A conformal image of the disc, of degree 13 and with twofold symmetry

The region is the image of |z| < 1 under f = z + z³/3 + z⁵/5 + z⁷/7 + z⁹/12 + z¹¹/22 + z¹³/52. Bound the lowest eigenvalue λ of the continuum −∇² with a hard wall.

Bounds are rounded outwards (lower ones down, upper ones up). Gaps and percentages come from the printed bounds.

Here f′ = 1 + z² + z⁴ + z⁶ + 3z⁸/4 + z¹⁰/2 + z¹²/4. As (1 − z²)f′ = 1 − z⁸/4 − z¹⁰/4 − z¹²/4 − z¹⁴/4 has a positive real part, f is close-to-convex and so one-to-one (Kaplan). Pulled back to the disc, with z = r exp(iθ), the problem is −∇²ψ = λ|f′|²ψ. The area is π(1 + 1/3 + 1/5 + 1/7 + 1/16 + 1/44 + 1/208) ≤ 1.76623π, so with j = 2.4048255…, Faber–Krahn gives λ ≥ j²/1.76623 ≥ 3.274. The trial state 1 − r² gives λ ≤ 1/(1/6 + 1/60 + 1/210 + 1/504 + 1/1760 + 1/6864 + 1/43680) ≤ 5.241. The torsion function solves −∇²w₁ = |f′|² term by term:

source | term of w₁ | ∫source×w₁/π
1 | (1 − r²)/4 | 0.160753
r⁴ | (1 − r⁶)/36 | 0.029331
r⁸ | (1 − r¹⁰)/100 | 0.012319
r¹² | (1 − r¹⁴)/196 | 0.006808
9r¹⁶/16 | (1 − r¹⁸)/576 | 0.002435
r²⁰/4 | (1 − r²²)/1936 | 0.000750
r²⁴/16 | (1 − r²⁶)/10816 | 0.000138
2r² × cos 2θ | (r² − r⁴)/6 × cos 2θ | 0.024397
2r⁶ × cos 2θ | (r² − r⁸)/30 × cos 2θ | 0.010482
2r¹⁰ × cos 2θ | (r² − r¹²)/70 × cos 2θ | 0.005871
3r¹⁴/2 × cos 2θ | (r² − r¹⁶)/168 × cos 2θ | 0.002824
3r¹⁸/4 × cos 2θ | (r² − r²⁰)/528 × cos 2θ | 0.000985
r²²/4 × cos 2θ | (r² − r²⁴)/2288 × cos 2θ | 0.000242
2r⁴ × cos 4θ | (r⁴ − r⁶)/10 × cos 4θ | 0.006434
2r⁸ × cos 4θ | (r⁴ − r¹⁰)/42 × cos 4θ | 0.003598
3r¹²/2 × cos 4θ | (r⁴ − r¹⁴)/120 × cos 4θ | 0.001729
r¹⁶ × cos 4θ | (r⁴ − r¹⁸)/308 × cos 4θ | 0.000803
3r²⁰/8 × cos 4θ | (r⁴ − r²²)/1248 × cos 4θ | 0.000222
2r⁶ × cos 6θ | (r⁶ − r⁸)/14 × cos 6θ | 0.002239
3r¹⁰/2 × cos 6θ | (r⁶ − r¹²)/72 × cos 6θ | 0.001070
r¹⁴ × cos 6θ | (r⁶ − r¹⁶)/220 × cos 6θ | 0.000495
r¹⁸/2 × cos 6θ | (r⁶ − r²⁰)/728 × cos 6θ | 0.000182
3r⁸/2 × cos 8θ | (r⁸ − r¹⁰)/24 × cos 8θ | 0.000562
r¹² × cos 8θ | (r⁸ − r¹⁴)/132 × cos 8θ | 0.000259
r¹⁶/2 × cos 8θ | (r⁸ − r¹⁸)/520 × cos 8θ | 0.000095
r¹⁰ × cos 10θ | (r¹⁰ − r¹²)/44 × cos 10θ | 0.000117
r¹⁴/2 × cos 10θ | (r¹⁰ − r¹⁶)/312 × cos 10θ | 0.000043
r¹²/2 × cos 12θ | (r¹² − r¹⁴)/104 × cos 12θ | 0.000013

The last column adds up to m₁ ≤ 0.27520. The disc with the same torsional rigidity πm₁ has a lower level (Kohler-Jobin), so λ ≥ j²/√(8m₁) ≥ 3.8976. Iterate −∇²wₙ₊₁ = |f′|²wₙ exactly, with mₙ = ∫|f′|²wₙ/π and m₀ = area/π. Then wₙ has the energy m₂ₙ₋₁/m₂ₙ, an upper bound, and the variance m₂ₙ₋₂/m₂ₙ − (m₂ₙ₋₁/m₂ₙ)². From below, Payne–Rayner's (∫ψ)² ≥ (4π/λ)∫ψ² gives λ²ⁿ⁺¹ ≥ 4/m₂ₙ, and Temple can use λ₂ ≥ 6.54, twice Faber–Krahn's bound (Krahn–Szegő).

n | m₂ₙ₋₁ | m₂ₙ | variance | Payne–Rayner | Temple | upper | Temple's gap/upper | time so far
1 | 0.275196 | 0.0562580 | 7.467 | 4.1427 | 0.361 | 4.892 | 93% | 10 ms
2 | 0.0118909 | 0.00253405 | 0.182 | 4.3616 | 4.594 | 4.693 | 2.1% | 70 ms
3 | 0.000541544 | 0.000115860 | 0.024 | 4.4494 | 4.661 | 4.6742 | 0.28% | 0.2 s

The best mixtures of the first two, three and four iterates put λ in [4.617, 4.681], [4.6680, 4.6706] and [4.670405, 4.670419]. Against the last upper bound, Faber–Krahn is 30% too low, and Kohler-Jobin 17%.